Partition function of an Ising ferromagnet on the Petersen graph

Spins σ = ±1 on sites a to j have H = −ΣJσσ′ over 15 bonds.
J = 1: ab, ae, af, bc, bg, cd, ch, de, di, ej, fh, fi, gi, gj, hj
Bound ln Z at kT = 3.

Bounds are rounded outwards (lower ones down, upper ones up), and the gaps between them come from the printed numbers.

As a trial state, keep only the tree af, bg, cd, ch, de, di, ej, fi, gi. Correlations multiply along it, with t = tanh(1/3) = 0.3215, so the other bonds' J⟨σσ⟩ are: ab via fig, t⁴; ae via fid, t⁴; bc via gid, t⁴; fh via idc, t⁴; gj via ide, t⁴; hj via cde, t⁴. Gibbs–Bogoliubov adds (6t⁴)/T to 10 ln 2 + 9 ln cosh(1/3), so ln Z ≥ 7.443. Retuning the tree's correlations gives 7.448, with di moving most, to 0.38.

If a random tree contains each bond with probability ρ, then H is the mean of tree models with couplings J/ρ, and convexity bounds ln Z from above. With the two trees
ab, ae, bg, ch, de, ej, fi, gi, hj
ae, af, bc, cd, ch, di, fh, gi, gj
equally likely, ln Z ≤ 10 ln 2 + 6 ln cosh(2/3) + 3 ln cosh(1/3) ≤ 8.341. Over all 2,000 spanning trees, ρ is the effective resistance: 3/5 on every bond. That gives 8.255.

Any n sites can hold Σρ ≤ n − 1, and within that limit the best ρ evens out |J|/ρ. The densest part is the whole graph, with Σ|J| = 15 for nine tree bonds. So ln Z ≤ 10 ln 2 + 9 ln cosh(5/9) ≤ 8.255, whatever the signs.

Splitting Z by the relative signs of some spins merges them into one, which feels the sum of their fields. Each line bounds one branch's ln Z with its own best ρ, after any constant ΣJσσ′/T among the merged spins.
a = c: field 2b + d + e + f + h; 9 ln 2 + ln cosh(2/3) + 7 ln cosh(13/21) ≤ 7.7093
a = −c: field −d + e + f − h; 9 ln 2 + 7 ln cosh(4/7) + ln cosh(1/3) ≤ 7.3785
a = c = i: field 2b + 2d + e + 2f + g + h; 8 ln 2 + 7 ln cosh(5/7) ≤ 7.197
a = c = −i: field 2b + e − g + h; 8 ln 2 + 2 ln cosh(2/3) + 3 ln cosh(5/9) + 2 ln cosh(1/3) ≤ 6.511
a = −c = i: field e + 2f + g − h; 8 ln 2 + 2 ln cosh(2/3) + 3 ln cosh(5/9) + 2 ln cosh(1/3) ≤ 6.511
a = −c = −i: field −2d + e − g − h; 8 ln 2 + 2 ln cosh(2/3) + 3 ln cosh(5/9) + 2 ln cosh(1/3) ≤ 6.511
a = c = i = j: field 2b + 2d + 2e + 2f + 2g + 2h; 7 ln 2 + 6 ln cosh(5/6) ≤ 6.732
a = c = i = −j: field 2b + 2d + 2f; 7 ln 2 + 3 ln cosh(2/3) + 3 ln cosh(1/3) ≤ 5.639
a = c = −i = j: field 2b + 2e + 2h; 7 ln 2 + 3 ln cosh(2/3) + 3 ln cosh(1/3) ≤ 5.639
a = c = −i = −j: field 2b − 2g; 7 ln 2 + 2 ln cosh(5/6) + 2 ln cosh(1/3) ≤ 5.588
a = −c = i = j: field 2e + 2f + 2g; 7 ln 2 + 3 ln cosh(2/3) + 3 ln cosh(1/3) ≤ 5.639
a = −c = i = −j: field 2f − 2h; 7 ln 2 + 2 ln cosh(5/6) + 2 ln cosh(1/3) ≤ 5.588
a = −c = −i = j: field −2d + 2e; 7 ln 2 + 2 ln cosh(5/6) + 2 ln cosh(1/3) ≤ 5.588
a = −c = −i = −j: field −2d − 2g − 2h; 7 ln 2 + 3 ln cosh(2/3) + 3 ln cosh(1/3) ≤ 5.639
The table sums Z over these branches and those of further splits, giving each its own retuned tree for the lower bound. The spins are picked greedily for the upper bound, in an untimed search. Gaps are relative to ln Z − 10 ln 2, which by enumeration is 0.872.
spins merged | ln Z ≥ | ln Z ≤ | gap | time
ac | 7.554 | 8.251 | 80% | 0.08 s
aci | 7.684 | 8.118 | 50% | 0.1 s
acij | 7.781 | 7.925 | 17% | 0.1 s
acijb | 7.788 | 7.885 | 11% | 0.1 s
acijbd | 7.795 | 7.845 | 5.7% | 0.2 s
acijbdf | 7.803 | 7.804 | 0.11% | 0.09 s

Of twelve rings of 5 bonds, none is frustrated; of ten rings of 6 bonds, none is frustrated. Enumeration gives the levels −15 (×2), −9 (×20), −7 (×30), −5 (×72), … and ln Z = 7.803. Bethe's choice ρ = 1 gives 7.750, which the bounds already show to be too low. At other temperatures, without branching, ln Z is bounded as follows.
T | tree ≥ | exact | reweighted ≤
12 | 6.96 | 6.98 | 7.02
6 | 7.05 | 7.14 | 7.28
3/2 | 10.81 | 10.99 | 11.62
3/4 | 20.69 | 20.70 | 20.80